Replacing the long-range repulsion in a C₈H₆ cation with two squares by a short-range lower bound

The neutral parent is C₈H₆, with the SMILES C1=CC(C2=CC=C2)=C1. Its eight carbons, numbered in that order, have one π orbital each, and the nine bonds are 1–2–…–7, 1–8, 3–8 and 4–7. The Hamiltonian is H = −Σ tᵢⱼhᵢⱼ + U Σ nᵢ↑nᵢ↓ + Σ Vᵢⱼ(nᵢ − 1)(nⱼ − 1), where hᵢⱼ = Σσ (c†ᵢσ cⱼσ + h.c.) hops along a bond. The hopping tᵢⱼ is 2.2 eV on 3–4, and 2.4 eV on the other bonds, with U = 11.26 eV. The geometry is idealized as flat, with bonds of 1.4 Å, regular rings and radial bonds from the rings; 2–3–4–5 is trans. The last sum has each pair of atoms once. At r Å apart, Vᵢⱼ is Ohno's form U/√(1 + (Ur/14.4)²) rounded to 0.01 eV, which at the shortest distances gives 7.59 eV at 1.40 Å, 6.11 eV at 1.98 Å and 4.99 eV at 2.59 Å.

E₀ is the lowest energy of this finite Pariser–Parr–Pople model with seven π electrons. How much of the repulsion can a short-range model keep, while staying below it as an operator?

Bounds are rounded outwards (lower ones down, upper ones up), and the uniform repulsion W is rounded down. Errors come from the printed numbers.

Up to one-body terms the repulsion is ½Σᵢⱼ Vᵢⱼnᵢnⱼ, with Vᵢᵢ = U. Its rows for inequivalent atoms are:
atom 1: 11.26, 7.59, 6.11, 3.98, 3.09, 2.61, 3.09, 7.59
atom 2: 7.59, 11.26, 7.59, 4.99, 3.49, 3.09, 3.98, 6.11
atom 3: 6.11, 7.59, 11.26, 7.59, 4.99, 3.98, 4.99, 7.59

Put xᵢ = nᵢ − ρᵢ, with ρ = (0.95, 0.76, 1.03, 1.03, 0.76, 0.95, 0.76, 0.76) rounded from the symmetry-averaged density of H's numerical ground state, so that Σxᵢ = 0; all eigenvalues below are on such neutral vectors. If V − W is positive semidefinite on them, dropping ½x·(V − W)x can only lower the energy. This is Onsager's argument, and it leaves the repulsion W and a one-body potential. The simpler model's ground state, tried in the full H, also gives an upper bound. A uniform on-site W can be as large as V's least eigenvalue, 1.736 eV, whose charge pattern is (0.20, −0.29, 0.54, −0.54, 0.29, −0.20, 0.29, −0.29). With W = 1.73 eV, the dropped term's mean in H's numerical ground state is spread over V's eigenvectors as follows.

eigenvalue v | ⟨x²⟩ along it | ½(v − 1.73)⟨x²⟩
1.736 | 0.9319 | 0.003
2.341 | 0.4698 | 0.144
3.511 | 0.5230 | 0.466
4.660 | 0.3819 | 0.559
5.640 | 0.3438 | 0.672
6.314 | 0.2906 | 0.666
16.973 | 0.1171 | 0.892

A small semidefinite program then chooses, for each of three ranges, a W that is positive semidefinite on neutral vectors and makes that mean nearly least, and V − W ⪰ 0 is checked exactly after rounding. The table has one entry of each symmetry class where some W isn't 0.

atom or pair | V | W on-site | W up to one bond | W up to two bonds
1 | 11.26 | 2.25 | 5.58 | 8.64
2 | 11.26 | 2.34 | 4.65 | 7.27
3 | 11.26 | 0.96 | 3.12 | 5.80
1–2 | 7.59 | 0 | 1.72 | 4.50
2–3 | 7.59 | 0 | 0.67 | 3.00
3–4 | 7.59 | 0 | 0.94 | 2.14
1–3 | 6.11 | 0 | 0 | 2.13
2–4 | 4.99 | 0 | 0 | 0.40
2–8 | 6.11 | 0 | 0 | 2.62

Each interacting model's energy is certified by Cholesky factorization in every spin sector, in about 2.4 s. The best determinant found gives −16.612 eV, which is 0.789 eV above the last row's upper bound. Errors are measured from that bound, as shares of this correlation energy.

W | largest eigenvalue of V − W | dropped term's mean in H's state | Σ⟨nᵢ↑nᵢ↓⟩ in the simpler model | E₀ ≥ | E₀ ≤ | lower bound's error
none (Hartree) | 16.97 | 6.047 | degenerate | −24.512 | – | 901%
uniform on-site | 15.24 | 3.402 | degenerate | −21.420 | – | 509%
on-site | 14.80 | 3.104 | degenerate | −21.064 | – | 464%
up to one bond | 9.70 | 1.064 | degenerate | −18.588 | – | 150%
up to two bonds | 0.99 | 0.238 | 1.16 | −17.645 | −17.386 | 31%
all of V | 0.00 | 0.000 | 1.15 | −17.402 | −17.401 | –

Cutting V off in the fluctuations x, while keeping the one-body potential, isn't safe. Taking U alone or U and the bonds' Vᵢⱼ as W leaves least eigenvalues of −9.52 and −9.16 eV in V − W, and gives energies of about −9.667 and −25.522 eV, the first of which is above E₀.